Energy bounds for the spin-½ Heisenberg chain with bonds from the substitution A → AB, B → BBA

An infinite chain has spins Sₙ of length ½ (ħ = 1). A bond of type A adds −0.5 Sₙ·Sₙ₊₁ to H, and one of type B adds Sₙ·Sₙ₊₁. The letters are those of the infinite word that A → AB, B → BBA generates. Bound the ground-state energy per site, e.

Bounds are rounded outwards (lower ones down, upper ones up). Gaps come from the printed bounds.

The word begins ABBBABBABBAABBBABBAABBBA. The letter counts transform by [[1, 1], [1, 2]], with leading eigenvalue (3 + √5)/2, so A and B have frequencies (3 − √5)/2 and (−1 + √5)/2. Counting longer words in the substituted ones gives theirs likewise. Share each term equally among the windows of three spins that hold it. H is the sum of the windows' operators, so e is at least the mean of their lowest levels.

bonds | frequency | operator | lowest level
AA | (5 − 2√5)/5 | −0.25 S₁·S₂ − 0.25 S₂·S₃ | −0.125
AB | (5 − √5)/10 | −0.25 S₁·S₂ + 0.5 S₂·S₃ | −(1 + 2√7)/16 ≈ −0.3932
BA | (5 − √5)/10 | 0.5 S₁·S₂ − 0.25 S₂·S₃ | −(1 + 2√7)/16 ≈ −0.3932
BB | (−5 + 3√5)/5 | 0.5 S₁·S₂ + 0.5 S₂·S₃ | −0.5

So e ≥ −0.4014.

On four spins equal shares give −0.3913. Shares may depend on the word, if they still add up along the chain. These optimized and rounded ones do better:

bonds | frequency | operator | lowest level
AAB | (5 − 2√5)/5 | −0.1 S₁·S₂ − 0.15 S₂·S₃ | −0.0625
ABA | (25 − 11√5)/10 | −0.25 S₁·S₂ + S₂·S₃ − 0.25 S₃·S₄ | −(1 + 2√7)/8 ≈ −0.7864
ABB | −2 + √5 | −0.25 S₁·S₂ + 0.65 S₂·S₃ + 0.35 S₃·S₄ | −0.5637
BAA | (5 − 2√5)/5 | −0.15 S₂·S₃ − 0.1 S₃·S₄ | −0.0625
BAB | (−5 + 3√5)/10 | 0 | 0
BBA | −2 + √5 | 0.35 S₁·S₂ + 0.65 S₂·S₃ − 0.25 S₃·S₄ | −0.5637
BBB | (5 − 2√5)/5 | 0.35 S₁·S₂ + 0.3 S₂·S₃ + 0.35 S₃·S₄ | −(5 + √37)/20 ≈ −0.5541

So e ≥ −0.3696.

On five spins equal shares give −0.3792. These optimized and rounded ones do better:

bonds | frequency | operator | lowest level
AABA | (25 − 11√5)/10 | −0.25 S₂·S₃ + 0.5 S₃·S₄ | −(1 + 2√7)/16 ≈ −0.3932
AABB | (−15 + 7√5)/10 | −0.25 S₂·S₃ | −0.0625
ABAB | (25 − 11√5)/10 | −0.25 S₁·S₂ + 0.5 S₂·S₃ − 0.25 S₃·S₄ | −√3/4 ≈ −0.4330
ABBA | (−15 + 7√5)/5 | −0.25 S₁·S₂ + S₂·S₃ + S₃·S₄ − 0.25 S₄·S₅ | −(2 + 3√5)/8 ≈ −1.0885
ABBB | (5 − 2√5)/5 | −0.25 S₁·S₂ + 0.75 S₂·S₃ + 0.5 S₃·S₄ + 0.25 S₄·S₅ | −0.8255
BAAB | (5 − 2√5)/5 | 0 | 0
BABB | (−5 + 3√5)/10 | 0 | 0
BBAA | (5 − 2√5)/5 | −0.25 S₃·S₄ | −0.0625
BBAB | (−15 + 7√5)/5 | 0 | 0
BBBA | (5 − 2√5)/5 | 0.25 S₁·S₂ + 0.5 S₂·S₃ + 0.75 S₃·S₄ − 0.25 S₄·S₅ | −0.8255

So e ≥ −0.3604.

From above, cut the chain into blocks in symmetrized ground states, so that cut bonds average to zero. For example, open blocks have ground energies −0.125 for A, −0.750 for B, −0.908 for AAB, −0.866 for ABA, −1.094 for ABB, −1.521 for BAB and −1.616 for BBB. Optimized cuts give e ≤ −0.297 for blocks of up to 2 spins, −0.339 for 4, −0.3424 for 6, −0.3456 for 8, −0.3466 for 10, −0.3478 for 12 and −0.3483 for 14. With up to six, the main blocks are BBAAB (24% of the spins), BBB (22%) and BBABB (21%). After 7 substitutions A and B become blocks of 610 and 987 spins that tile the chain with the frequencies of A and B. On them, matrix-product states of bond dimension 16 have energies of at most −213.80 and −346.87, so the mean energy over the mean length gives e ≤ −0.35117.

In the optimized lower bounds below, each window may pass to the next any operator on their common spins, which can beat the shares printed above. A gap is the distance to −0.35117, as a fraction of |e| ≈ 0.35117.

spins | words | equal shares | gap | optimized | gap | time
3 | 4 | −0.4014 | 14% | −0.4014 | 14% | 0.07 s
4 | 7 | −0.3913 | 11% | −0.367 | 4.5% | 0.2 s
5 | 10 | −0.3792 | 8.0% | −0.3574 | 1.8% | 0.4 s
6 | 14 | −0.375 | 6.8% | −0.3543 | 0.89% | 0.9 s
7 | 17 | −0.371 | 5.6% | −0.3526 | 0.41% | 2 s
8 | 20 | −0.369 | 5.1% | −0.35214 | 0.28% | 13 s

Hence −0.35214 ≤ e ≤ −0.35117. The lower bound comes from the optimized windows of eight spins in this table, by a separate certificate that is not printed.